Lattice gas on a chain with the infinite-range repulsion 36/r², altered at short range

Each site of an infinite chain holds at most one classical particle, and every pair at distance r costs V(r) = 36/r², except that V(4) = 1. Bound the least energy per site, E₀, over all configurations of density θ = 4/7, 3/5, 7/11 or 2/3.

Bounds, including those on the terms of a sum, are rounded outwards (lower ones down, upper ones up) after allowing for numerical error, so even a round value can move by one in the last place. Gaps come from the printed bounds.

Number the particles along the chain. The distance from one to its k-th successor is an integer with mean k/θ. If a potential U is convex, Jensen's inequality says that it costs least when that distance takes only the two nearest integers. Summing over k gives Hubbard's lower bound.

Here V = 36, 9, 4, 1, 36/25, 1, … is not convex, as its second difference is −22/25 at r = 5. The greatest convex U below V differs from it in U(5) = 8/9, U(6) = 7/9, U(7) = 2/3 and U(8) = 5/9.

Another bound treats distances below R exactly, by a linear program over the frequencies of R-site windows. The positive tail can be dropped, or kept as a convex potential by extending it linearly inwards. For R = 5 the extension is 16/5, 69/25, 58/25 and 47/25 at r = 1, 2, 3 and 4, which leaves 164/5, 156/25, 42/25 and −22/25 for the windows. Hubbard's bound on the convex part is then added to theirs.

At θ = 4/7, k = 1 to 4 cost at least (U(1) + 3U(2))/4 = 15.75, (U(3) + U(4))/2 = 2.5, (3U(5) + U(6))/4 ≥ 0.8611 and U(7) ≥ 0.6666 per particle. Each further 4 in k adds 7 to the distances, and all those terms add at least 2.6078. The sum, times θ, gives E₀ ≥ 12.791. The most even pattern, 1101010 repeated, has E ≤ 13.100. Domains that repeat 1101101010101010 on 32/49 and 11011011010101010 on 17/49 of the chain do better, with E ≤ 13.052. So Hubbard's bound leaves a gap of 2.0% of that energy. The table gives the lower bounds from windows, with their gaps.

R | tail dropped | tail kept
5 | 10.428 (20%) | 12.973 (0.61%)
6 | 10.777 (17%) | 12.973 (0.61%)
8 | 11.444 (12%) | 13.008 (0.34%)
10 | 11.783 (9.7%) | 13.024 (0.21%)

So 13.024 ≤ E₀ ≤ 13.052.

At θ = 3/5, k = 1 to 3 cost at least (U(1) + 2U(2))/3 = 18, (2U(3) + U(4))/3 = 3 and U(5) ≥ 0.8888 per particle. Each further 3 in k adds 5 to the distances, and all those terms add at least 3.5751. The sum, times θ, gives E₀ ≥ 15.278. The most even pattern, 11010 repeated, has E ≤ 15.684. Domains that repeat 11011011010101010 on 17/35 and 110110110110101010 on 18/35 of the chain do better, with E ≤ 15.579. So Hubbard's bound leaves a gap of 1.9%.

R | tail dropped | tail kept
5 | 12.600 (19%) | 15.507 (0.46%)
6 | 13.087 (16%) | 15.507 (0.46%)
8 | 13.822 (11%) | 15.536 (0.28%)
10 | 14.183 (9.0%) | 15.552 (0.17%)

So 15.552 ≤ E₀ ≤ 15.579.

At θ = 7/11, k = 1 to 7 cost at least (3U(1) + 4U(2))/7 ≥ 20.5714, (6U(3) + U(4))/7 ≥ 3.5714, (2U(4) + 5U(5))/7 ≥ 0.9206, (5U(6) + 2U(7))/7 ≥ 0.7460, (U(7) + 6U(8))/7 ≥ 0.5714, (4U(9) + 3U(10))/7 ≥ 0.4082 and U(11) ≥ 0.2975 per particle. Each further 7 in k adds 11 to the distances, and all those terms add at least 1.9435. The sum, times θ, gives E₀ ≥ 18.473. The most even pattern, 11011011010 repeated, has E ≤ 18.848. Domains that repeat 110110110110101010 on 6/11 and 110 on 5/11 of the chain do better, with E ≤ 18.815. So Hubbard's bound leaves a gap of 1.8%.

R | tail dropped | tail kept
5 | 15.545 (17%) | 18.767 (0.26%)
6 | 16.029 (15%) | 18.767 (0.26%)
8 | 16.854 (10%) | 18.785 (0.16%)
10 | 17.288 (8.1%) | 18.793 (0.12%)

So 18.793 ≤ E₀ ≤ 18.815.

At θ = 2/3, k = 1 to 2 cost at least (U(1) + U(2))/2 = 22.5 and U(3) = 4 per particle. Each further 2 in k adds 3 to the distances, and all those terms add at least 5.238. The sum, times θ, gives E₀ ≥ 21.158. The most even pattern, 110 repeated, has E ≤ 21.516. No period of up to 18 sites does better. So Hubbard's bound leaves a gap of 1.7%.

R | tail dropped | tail kept
5 | 18.000 (16%) | 21.515 (0.0046%)
6 | 18.479 (14%) | 21.515 (0.0046%)
8 | 19.391 (9.9%) | 21.515 (0.0046%)
10 | 19.875 (7.6%) | 21.515 (0.0046%)

So 21.515 ≤ E₀ ≤ 21.516, which meet to within rounding.

The linear programs took 0.6 s.